Counting the levels of BHe⁶⁺ under −25/18 at R = 6

An electron in ℝ³ has H = −½Δ − 5/r_A − 2/r_B in atomic units, with A and B fixed 6 apart. How many states, not counting spin, lie below E = −25/18?

Intervals for energies are rounded outwards (lower ends down, upper ends up).

The united atom, of charge 7, has n < 21/5 there, or 1 + 4 + 9 + 16 = 30 states. The classical phase space holds 16.0. None of this is a proof.

With ξ = (r_A+r_B)/6, η = (r_B−r_A)/6 and axial angular momentum ±m, 2r_Ar_B(H + 25/18) splits into
X = −∂(ξ²−1)∂ + m²/(ξ²−1) + 25(ξ²−1) − 42ξ and Y = −∂(1−η²)∂ + m²/(1−η²) + 25(1−η²) − 18η.
Its positive prefactor keeps the number of negative directions, so each pair of eigenvalues with αᵢ + βⱼ < 0 is one level under −25/18, whose united-atom name has l = j+m and n = i+l+1. On Laguerre and Legendre series X and Y are diagonal plus squares. Dropping all squares gives αᵢ ≥ 10(2i+m+1) − m²/4 − 55.44 and βⱼ ≥ l(l+1) − 18. Keeping the squares among the first N and L coefficients raises these floors, and setting the other coefficients to zero gives ceilings. That brackets the number of levels at each m:
N | L | m=0 | m=1 | m=2 | m≥3 | states | time
0 | 0 | 0–22 | 0–14 | 0–8 | 0–5 | 0–76 | 1 ms
2 | 3 | 4–16 | 3–11 | 1–4 | 0–1 | 12–48 | 8 ms
3 | 5 | 7–11 | 3–5 | 1 | 0 | 15–23 | 9 ms
4 | 7 | 7–8 | 3 | 1 | 0 | 15–16 | 10 ms
5 | 9 | 8 | 3 | 1 | 0 | 16 | 10 ms

Here are the eigenvalues, each certified to a unit in its last place, and the last β with which each α has a negative sum. All of them grow with m, so the first empty m ends the list.
m = 0: α = −35.9, −19.9, 0.4, 24.1, …; β = −7.2, 12.4, 24.3, 27.2, 35.1, 44.1, …. −35.9 pairs up to 35.1 (1sσ to 5gσ); −19.9 pairs up to 12.4 (2sσ, 3pσ); 0.4 pairs up to −7.2 (3sσ).
m = 1: α = −29.2, −10.7, 11.4, …; β = 3.6, 21.1, 29.8, …. −29.2 pairs up to 21.1 (2pπ, 3dπ); −10.7 pairs up to 3.6 (3pπ).
m = 2: α = −22.2, −1.6, …; β = 14.6, 29.5, …. −22.2 pairs up to 14.6 (3dδ).
m = 3: α = −14.9, …; β = 25.8, …. No sum is negative.
That makes exactly 8 + 2×(3 + 1) = 16 states.

Compared with the united atom, 5gσ has sunk below −25/18 while 4sσ, 4pσ, 4pπ, 4dσ, 4dπ, 4dδ, 4fπ, 4fδ and 4fφ have risen above −25/18. The last level in is 5gσ, in [−1.435, −1.434], and the first out is 4fπ, in [−1.362, −1.361]. Phase space was right to the digits shown.

At R = 3, X's last terms become 6.25(ξ²−1) − 21ξ, and Y's 6.25(1−η²) − 9η.
m = 0: α = −20.9, −13.8, −3.1, 10.5, …; β = −3.3, 6.4, 10.8, 15.9, 23.6, …. −20.9 pairs up to 15.9 (1sσ to 4fσ); −13.8 pairs up to 10.8 (2sσ to 4dσ); −3.1 pairs up to −3.3 (3sσ).
m = 1: α = −19.1, −9.5, 2.9, …; β = 2.6, 10.5, 16.1, 23.7, …. −19.1 pairs up to 16.1 (2pπ to 4fπ); −9.5 pairs up to 2.6 (3pπ).
m = 2: α = −16.7, −5.2, …; β = 9.0, 16.4, 24.0, …. −16.7 pairs up to 16.4 (3dδ, 4fδ).
m = 3: α = −14.0, …; β = 16.2, …. No sum is negative.
That makes exactly 8 + 2×(4 + 2) = 20 states. From R = 6, the list gains 4fδ, 4fπ and 4dσ but loses 5gσ.

At R = 12, X's last terms become 100(ξ²−1) − 84ξ, and Y's 100(1−η²) − 36η.
m = 0: α = −67.5, −31.8, 8.2, 51.9, …; β = −15.2, 24.4, 53.0, 59.6, 83.6, …. −67.5 pairs up to 59.6 (1sσ to 4fσ); −31.8 pairs up to 24.4 (2sσ, 3pσ); 8.2 pairs up to −15.2 (3sσ).
m = 1: α = −50.8, −12.8, 29.1, …; β = 5.6, 43.1, 69.7, …. −50.8 pairs up to 43.1 (2pπ, 3dπ); −12.8 pairs up to 5.6 (3pπ).
m = 2: α = −33.9, 6.2, …; β = 26.5, 61.8, …. −33.9 pairs up to 26.5 (3dδ).
m = 3: α = −16.9, …; β = 47.4, …. No sum is negative.
That makes exactly 7 + 2×(3 + 1) = 15 states. From R = 6, the list loses 5gσ.